O(5) quantum rotors on the hyperkagome lattice

Each site of the infinite hyperkagome lattice (corner-sharing triangles in three dimensions) has a unit vector n with 5 components, whose squared angular momentum L² has levels l(l + 3). A site has 4 neighbours.
H = ½ Σ L_i² − (3/2) Σ_⟨ij⟩ n_i·n_j.
Bound the ground-state energy per site, e.

Bounds are rounded outwards (lower ones down, upper ones up). Gaps come from the printed bounds.

Write the coupling as −3n·γn, where the matrix γ has 1/4 on bonds. Then −1 ≤ γ ≤ 1, and dropping L² gives e ≥ −3. Next give each bond the share |γ_ij| of its ends' kinetic energy. Its ground state is rotation invariant, and there it is |γ_ij| times the pendulum L² − 6 cos θ, with cos θ = n_i·n_j, which is tridiagonal on the zonal harmonics C_l, since cos θ C_l = ((l + 3)C_(l+1) + l C_(l−1))/(2l + 3). Its off-diagonal entries are negative, so putting any positive numbers in place of the C_l bounds it by the least ratio of a row's value to its C_l. Successive ratios C_l/C_(l−1) = 0.252, 0.155, 0.105, 0.085, 1, 1, … give at least −1.512. The shares add up to ½ per site, so e ≥ −0.756.

Completing a square gives L_i² ≥ div F_i − F_i² for any tangent field F_i. For a matrix B = b(γ), let F_i be the part of (Bn)_i tangent to the sphere, and s = n_i·(Bn)_i. Then L_i² ≥ 4(B_ii − s) + s² − (Bn)_i², and s² − 4s ≥ −4. What is left of H is a quadratic form in unit vectors, which its extreme eigenvalue bounds, so
e ≥ 2 tr b − 2 − ½ max(b² + 6γ),
with the trace taken per site and the maximum over −1 ≤ γ ≤ 1. Closed walks give tr γ² = 4/4² = 1/4, tr γ³ = 4/4³ = 1/16, tr γ⁴ = 28/4⁴, tr γ⁵ = 60/4⁵ and tr γ⁶ = 260/4⁶, while tr γ = 0.
b = 2.54 − 1.18γ has tr b = 2.54 and b² + 6γ = 6.4516 + 0.0056γ + 1.3924γ² ≤ 7.85, so e ≥ −0.845.
b = 2.59 − 1.26γ − 0.45γ² has tr b = 2.4775 and b² + 6γ = 6.7081 − 0.5268γ − 0.7434γ² + 1.134γ³ + 0.2025γ⁴ ≤ 6.777, so e ≥ −0.434.
b = 2.58 − 1.18γ − 0.4γ² − 0.19γ³ has tr b ≈ 2.46813 and b² + 6γ = 6.6564 − 0.0888γ − 0.6716γ² − 0.0364γ³ + 0.6084γ⁴ + 0.152γ⁵ + 0.0361γ⁶ ≤ 6.66, so e ≥ −0.394.
The spherical model's b = √(6.0655 − 6γ) has tr b ≥ 2.3542 by Gauss quadrature, so e ≥ −0.325.

From above, independent rotors with |ψ|² = exp(κ cos θ) have ⟨cos θ⟩ = m(κ) = I_(5/2)(κ)/I_(3/2)(κ) and energy ½κm − 3m². At κ = 1.9, m = 0.3462 and e ≤ −0.030. Let h = 6γn. The Jastrow state |ψ|² = exp(½β Σ n·h) has, by parts, the energy (½β − ½)⟨n·h⟩. Take β = 0.42. Given the neighbours, n·h has the mean |h|m(β|h|). As m(x)/x falls, |h| ≤ 6, and ⟨h²⟩ ≥ 9 by Griffiths' inequality, ⟨n·h⟩ ≥ (3/2)m(2.52) ≥ 0.6485, and e ≤ −0.188. Let |ψ|² be the distribution of the directions of Gaussian vectors, each component with covariance R = (6 + 0.95 − 6γ)^(−1/2). Their correlation ρ ≥ 0.1595 across bonds gives ⟨n_i·n_j⟩ = (128/(45π))ρ ₂F₁(½, ½; 7/2; ρ²) ≥ 0.1446. The kinetic energy is ⅛ of the Fisher information under rotations, which forgetting the lengths can't raise. So it is at most (5/2)(R_ii (R⁻¹)_ii − 1) ≤ 0.2268, and e ≤ 0.2268 − 3 × 0.1446 ≤ −0.207.

The table collects the lower bounds, by the degree of b. Gaps to −0.207 are relative to the best trial state's |e|, 0.207.
method | e ≥ | gap | seconds
single bonds | −0.756 | 265% | –
degree 1 | −0.845 | 308% | 0.005
degree 2 | −0.434 | 110% | 0.008
degree 3 | −0.394 | 90% | 0.01
degree 5 | −0.342 | 65% | 0.02
degree 8 | −0.327 | 58% | 0.07
square root | −0.325 | 57% | 0.1
So −0.325 ≤ e ≤ −0.207. Second-order perturbation theory gives −(2 × 9/4)/20 ≈ −0.225, which isn't excluded. Spin waves give −3 + 2 × 2.338 ≈ 1.68, above a trial state.

With the coupling scaled, and the better lower bound's gap relative to the size of the upper bound:
factor | e ≥ (bonds) | e ≥ (square root) | e ≤ | state | gap
1/8 | −0.01403 | −0.00450 | −0.00350 | Jastrow | 29%
1/4 | −0.0555 | −0.0184 | −0.0138 | Jastrow | 33%
1/2 | −0.2132 | −0.0766 | −0.0531 | Jastrow | 44%
2 | −2.34 | −1.39 | −0.91 | Gaussian | 53%
4 | −6.32 | −4.65 | −4.00 | product | 16%
16 | −35.42 | −31.30 | −30.17 | product | 3.7%